A sum of squares for a Heisenberg magnet on a graph of eight sites and ten bonds

Site i has spin sᵢ and spin vector Sᵢ (ħ = 1). Enclose the lowest eigenvalue E₀ of
  H = 2S₁·S₂ + 2S₁·S₃ + 2S₂·S₄ + 3S₃·S₄ + 2S₃·S₅ + 2S₄·S₆ + 3S₄·S₇ + 2S₅·S₇ + 2S₆·S₈ + 2S₇·S₈, with all spins 1/2

Bounds are rounded outwards (lower ones down, upper ones up). Percentages come from the rounded numbers as printed.

The aim is to write the energy as a constant plus squares A†A, whose means cannot be negative. Write [i j] for 4Sᵢ·Sⱼ. For spins ½, [i j]² = 3 − 2[i j] and [i j][j k] + [j k][i j] = 2[i k]. H is unchanged by the site permutation (1 8)(2 6)(3 7). Average the ground state over the group that this generates, and write ≃ between operators that then have equal means. Let K = 4H ≃ 4[1 2] + 4[1 3] + 4[2 4] + 6[3 4] + 4[3 5], and take
  A₁ = 6 + [2 4] + [3 4] + [4 6] + [4 7]
    A₁² = 48 + 10[2 4] + 10[3 4] + 10[4 6] + 10[4 7] + 2[2 3] + 2[2 6] + 2[2 7] + 2[3 6] + 2[3 7] + 2[6 7] ≃ 48 + 20[2 4] + 20[3 4] + 4[2 3] + 2[2 6] + 4[2 7] + 2[3 7]
  A₂ = 5 + [4 7] + [5 7] + [7 8]
    A₂² = 34 + 8[4 7] + 8[5 7] + 8[7 8] + 2[4 5] + 2[4 8] + 2[5 8] ≃ 34 + 8[3 4] + 8[3 5] + 8[1 3] + 2[4 5] + 2[1 4] + 2[1 5]
  A₃ = 11 + 3[1 2] + 2[2 4]
    A₃² = 160 + 48[1 2] + 36[2 4] + 12[1 4]
  A₄ = 2[1 4] + [2 4]
    A₄² = 15 − 8[1 4] + 4[1 2] − 2[2 4]
Let W = 3A₁² + 15A₂² + 2A₃² + 6A₄², and compare it with the energy term by term:
operator | coefficient in W | in 30K
[1 2] | 2·48 + 6·4 = 120 | 120
[1 3] | 15·8 = 120 | 120
[2 4] | 3·20 + 2·36 + 6·(−2) = 120 | 120
[3 4] | 3·20 + 15·8 = 180 | 180
[3 5] | 15·8 = 120 | 120
[2 3] | 3·4 = 12 | 0
[2 6] | 3·2 = 6 | 0
[2 7] | 3·4 = 12 | 0
[3 7] | 3·2 = 6 | 0
[4 5] | 15·2 = 30 | 0
[1 4] | 15·2 + 2·12 + 6·(−8) = 6 | 0
[1 5] | 15·2 = 30 | 0
1 | 3·48 + 15·34 + 2·160 + 6·15 = 1064 | 0
So 30K ≃ W − 1064 − 12[2 3] − 6[2 6] − 12[2 7] − 6[3 7] − 30[4 5] − 6[1 4] − 30[1 5]. As ⟨W⟩ ≥ 0 and each bracket is −3 or 1, 4E₀ ≥ (−1064 − 12 − 6 − 12 − 6 − 30 − 6 − 30)/30 = −583/15 ≥ −38.8667.

For an upper bound, take a + b + c + d, where a = (1,2)(3,4)(5,7)(6,8), b = (1,2)(3,5)(4,7)(6,8), c = (1,2)(3,5)(4,6)(7,8), d = (1,3)(2,4)(5,7)(6,8) are products of singlets (↑↓ − ↓↑)/√2. Between two of them, Sᵢ·Sⱼ is −3/4 or 3/4 times the overlap if their bonds link i to j in an odd or even number of steps, and otherwise 0. So
  ⟨a|H|a⟩ = (3/4)(−2 − 3 − 2 − 2) = −27/4
  ⟨a|b⟩ = 1/2, ⟨a|H|b⟩ = (3/8)(−2 − 3 − 2 − 3 − 2 − 2) = −21/4
  ⟨a|c⟩ = 1/4, ⟨a|H|c⟩ = (3/16)(−2 − 3 − 2 − 2 − 3 − 2 − 2 − 2) = −27/8
  ⟨a|d⟩ = 1/2, ⟨a|H|d⟩ = (3/8)(−2 − 2 − 2 − 3 − 2 − 2) = −39/8
  ⟨b|H|b⟩ = (3/4)(−2 − 2 − 3 − 2) = −27/4
  ⟨b|c⟩ = 1/2, ⟨b|H|c⟩ = (3/8)(−2 − 2 − 2 − 3 − 2 − 2) = −39/8
  ⟨b|d⟩ = 1/4, ⟨b|H|d⟩ = (3/16)(−2 − 2 − 2 − 3 − 2 − 3 − 2 − 2) = −27/8
  ⟨c|H|c⟩ = (3/4)(−2 − 2 − 2 − 2) = −6
  ⟨c|d⟩ = 1/8, ⟨c|H|d⟩ = (3/32)(−2 − 2 − 2 − 3 − 2 − 2 − 3 − 2 − 2 − 2) = −33/16
  ⟨d|H|d⟩ = (3/4)(−2 − 2 − 2 − 2) = −6
and ⟨H⟩ = [−27/4 + 2·(−21/4) + 2·(−27/8) + 2·(−39/8) − 27/4 + 2·(−39/8) + 2·(−27/8) − 6 + 2·(−33/16) − 6]/[1 + 2·(1/2) + 2·(1/4) + 2·(1/2) + 1 + 2·(1/2) + 2·(1/4) + 1 + 2·(1/8) + 1] = −195/22 ≤ −8.8636.

Hence −9.7167 ≤ E₀ ≤ −8.8636, a gap of 9.6% of the trial energy's depth below the spectrum's mean (at 0). Numerically (uncertified) E₀ ≈ −9.2069, so the lower bound has 60% of the slack.